Saturation field of competing exchange on a six-coordinated tetragonal net, J = (−1, 1)

Spins 1/2 sit on an infinite six-coordinated tetragonal net. Its 3D cell has two sites (A1, A2), and A2(0,1,0) is A2 shifted by (0,1,0) cells. Each cell's six bonds form two symmetry classes:
class 1, J₁ = −1: A1–A2, A1–A2(0,1,0), A1–A2(0,0,−1), A1–A2(−1,0,−1) (making a connected net)
class 2, J₂ = 1: A1–A1(1,1,0), A2–A2(1,−1,0) (making chains)
H = Σ J Sᵢ·Sⱼ − h Σ Sᶻᵢ counts each bond once, with ħ = 1. Bound h*, the least h at which the fully polarized state is a ground state.

Bounds are rounded outwards (lower ones down, upper ones up), and a tiny safety margin can shift even round values. Gaps and percentages come from the printed bounds.

Let p₁, p₂ average the singlet projector Π = 1/4 − S·S by class, and n average ν = 1/2 − Sᶻ. A cell's energy exceeds the polarized state's by 4p₁ − 2p₂ + 2hn. Since 0 ≤ Πᵢⱼ ≤ νᵢ + νⱼ, and the antiferromagnetic couplings sum to 2 at A1, h* ≤ 2.

Give a magnon, or one flipped spin, the amplitudes u = 1, 1 on A1, A2, changing sign with each step along the second axis. A bond's Π is then (Δu)²/2, and by class Σ(Δu)² is 4 and 2 × 2² = 8. So h* ≥ (−4 + 8)/(2 × 2) = 1.

Each of these optimized states lies below the polarized one for h under its entry, by interval arithmetic.
state | h* ≥
one magnon, with Bloch phases (0°, 151°, −76°) per cell | 1.124
four unentangled spins, repeated by (1,0,0) (0,2,0) (0,1,1), with n = 0.01 | 0.988
two 12-site clusters, repeated by (2,3,1) (2,−1,1) (1,−1,−1), with n = 0.04 | 0.989
two 12-site clusters joined by four 4-site gates, repeated by (2,3,1) (2,−1,1) (1,−1,−1), with n = 0.07 | 0.991
A search for compact bound states of two, three or four magnons found none that beats one magnon.

Spread the coefficients of 4p₁ − 2p₂ + 2hn over a cluster to make an operator W, perhaps with added terms whose weights cancel over equivalent places. If W ≥ 0, then summing its symmetry copies shows that no state lies below the polarized one, so h* ≤ h. Here are six of 47 clusters tried with tuned weights, each the best trade-off of bound and simplicity in its size range, except V, picked as a weaker contrast:
I, a pentagon: A1, A2, A1(0,−1,0), A1(1,0,0), A2(0,0,−1)
II, a pentagon with two of its 20 neighbours: A1, A2, A1(0,−1,0), A1(1,0,0), A2(0,0,−1), A2(1,−1,0), A2(1,−1,−1)
III, a pentagon with four of its 20 neighbours: A1, A2, A1(0,0,1), A2(−1,0,0), A1(−1,−1,0), A1(−1,0,0), A1(0,−1,0), A2(0,−1,0), A2(−1,1,0)
IV, a pentagon with six of its 20 neighbours: A1, A2, A1(0,0,1), A2(−1,0,0), A1(−1,−1,0), A1(−1,0,0), A1(0,−1,0), A2(0,−1,0), A2(−1,1,0), A2(−1,0,−1), A2(−1,−1,−1)
V, a class-2 bond with four of its ten neighbours and six further sites: A1, A1(1,1,0), A2(0,1,0), A2(0,0,−1), A2(1,1,0), A2(0,1,−1), A1(1,0,0), A1(0,1,0), A2(1,0,0), A2(1,0,−1), A2(0,2,0), A2(−1,1,−1)
VI, a class-2 bond with four of its ten neighbours and eight further sites: A1, A1(1,1,0), A2(0,1,0), A2(0,0,−1), A2(1,1,0), A2(0,1,−1), A1(1,0,0), A1(0,1,0), A1(0,0,−1), A1(1,1,1), A2(1,0,0), A2(1,0,−1), A2(0,2,0), A2(−1,1,−1)
The table has the best h at which a search by Newton's method certified each, to 0.001, with the number of free weights in brackets.
cluster | sites | equal weights | tuned weights | added pair terms | added three-site terms | gap relative to 1.124 | seconds
I | 5 | 3.991 | 1.634 (3) | 1.612 (5) | 1.588 (6) | 41% | 0.7
II | 7 | 1.891 | 1.536 (5) | 1.503 (13) | 1.490 (22) | 33% | 3
III | 9 | 2.431 | 1.513 (8) | 1.376 (28) | 1.357 (89) | 21% | 22
IV | 11 | 2.712 | 1.440 (11) | 1.357 (47) | not run | 21% | 26
V | 12 | 1.701 | 1.455 (6) | 1.349 (24) | not run | 20% | 18
VI | 14 | 1.926 | 1.388 (8) | 1.331 (34) | not run | 18% | 76

At h = 1.39, number the sites of VI from 1 to 14 and share out these weights evenly:
Π, class 1, total 4: 1.562 over 1–3, 1–4, 2–5, 2–6; 0.816 over 3–8, 4–7, 5–7, 6–8; 0.98 over 3–10, 4–9, 5–10, 6–9; 0.642 over 7–11, 7–12, 8–13, 8–14
Π, class 2, total −2: −0.635 over 1–2; −1.365 over 3–11, 4–14, 5–13, 6–12
ν, total 2.78: 0.94 over 1, 2; 1.012 over 3, 4, 5, 6; −0.157 over 7, 8; −0.108 over 9, 10; 1.093 over 11, 12, 13, 14
With 1 to 6 flipped spins, W's lowest levels are 0.0014, 0.0076, 0.0099, 0.0012, 0.023, 0.023, and no other sector of flipped spins goes below the least of them. Interval Cholesky factorization proves W ≥ 0.0011 outside the polarized state, where it vanishes, so h* ≤ 1.39. The table's 1.388 comes from a separate certificate at that h, with the weights tuned to seven decimals.

The best upper bound is the table's entry for VI with added pair terms, whose certificate isn't printed. So 1.124 ≤ h* ≤ 1.331. Cluster VI closes 76% of the distance from 2 to 1.124. No state tried beats the single magnon's 1.124, but the bounds leave room for one.